Stark shift of thioacetyl bromide at 40 kV/cm

Treat thioacetyl bromide (SMILES CC(=S)Br) as a rigid rotor with principal axes a, b and c, ignoring nuclear spin. Its calculated dipole (B3LYP/def2-SVPD) is 0.06 D along the a axis and 2.04 D along the b axis. With no angular momentum about the field, a state is a function of the field's direction n = (x, y, z) in the frame (a, b, c). In GHz, with its rounded rotational constants, a coupling of 0.5034 per D·kV/cm and L = −i n×∇ on the unit sphere,

H = 6.44 L_x² + 2.08 L_y² + 1.59 L_z² − 1.2x − 41.1y.

Bound its lowest eigenvalue E, and how well 40 kV/cm orients the dipole. All claims are about this model, not about experiment.

Bounds, including derived ones and any figure marked "at least", are rounded outwards (lower ones down, upper ones up), and the field term's minimum is rounded down. Gaps and percentages come from the printed bounds.

The field term alone gives E ≥ −41.1176. To use the kinetic energy, take Barta's bound E ≥ min Hψ/ψ with ψ = exp(k·n). The linear part of this local energy is (3.67k_x − 1.2)x + (8.03k_y − 41.1)y, when k_z = 0, and the rest is −6.44(n×k)_x² − 2.08(n×k)_y² − 1.59(n×k)_z². Cancelling the linear part, with k ≈ (0.327, 5.12, 0), proves E ≥ −169, worse than before. The better choice k = (0, 1.6, 0) has

Hψ/ψ ≈ −1.2x − 28.252y − 4.07x² − 16.486z².

Add 16.49(x² + y² + z² − 1), which is zero, and complete the squares:

12.42(x − 0.04831)² + 16.49(y − 0.8566)² + 0.0036z² − 28.62.

Done in exact fractions, this gives E ≥ −28.62.

From above, k = (0.09, 2.3, 0) has |⟨n⟩| = coth 2|k| − 1/(2|k|) = 0.782976, with |k| = 2.30176, and energy (0.782976/2.30176)(1.835·0.09² + 4.015·2.3² − 1.2·0.09 − 41.1·2.3). Hence E ≤ −24.96.

For a convergent ladder, keep the spherical harmonics up to J, and within the rest replace the field term by its minimum, about −41.1176. That lowers H and leaves only shell J + 1 coupled; higher shells lie above 1.59(J + 2)(J + 3) − 41.1176. At J = 0 the coupled levels solve E = −1.2²/[3(−37.45 − E)] − 41.1²/[3(−33.09 − E)], the rest of shell 1 lies at −32.60, and the bound is the least of all these.

J | lower | Ritz (upper) | gap/|E| | time
0 | −46 | 0 | 181% | 5 ms
1 | −38 | −20 | 71% | 4 ms
2 | −29.1 | −24.5 | 18% | 5 ms
3 | −25.66 | −25.34 | 1.3% | 6 ms
4 | −25.454 | −25.438 | 0.063% | 7 ms
5 | −25.44648 | −25.44588 | 0.0024% | 9 ms
6 | −25.446254 | −25.446237 | 6.7×10⁻⁵% | 10 ms
7 | −25.446249 | −25.446248 | 3.9×10⁻⁶% | 10 ms

So the exponentials miss E by 12% from below and 1.9% from above, and the ladder passes them at J = 3 and J = 3. Second-order perturbation theory, −(1.2²/3.67 + 41.1²/8.03)/3 = −70.3, is too low by at least 44. Harmonic libration about the field, with quanta 11.43 and 23.01, gives half their sum less 41.1176, or −23.9, too high by at least 1.5. Taken alone, the dipole along a gives [−0.12756, −0.12755] and the dipole along b gives [−25.429, −25.428]; their sum is too low by at least 0.10.

E is concave in the field, and its slope against the relative field is −√(1.2² + 41.1²)⟨cos⟩, for the angle between dipole and field. At 39.6 and 40.4 kV/cm it is at least −25.12211 and −25.77084, against at most −25.44624 midway. So (−25.12211 + 25.44624)/0.01 ≤ √(1.2² + 41.1²)⟨cos⟩ ≤ (−25.44624 + 25.77084)/0.01, and for thioacetyl bromide ⟨cos⟩ lies in [0.7883, 0.7895]. The last Ritz state has ⟨n⟩ = (0.029, 0.788, 0), uncertified, for a dipole along (0.029, 1, 0). The next eigenvalue of this H, 3.67 above E without a field, lies in [−14.41469, −14.41468] by the last row's matrices, which is 11.0315 to 11.0316 above it.

Gaps and ratios use the printed bounds unless stated. Intermediate decimals and uncertified values are each rounded from full precision. The comparisons with E use the table's best bounds, which are tighter than the worked exponentials'.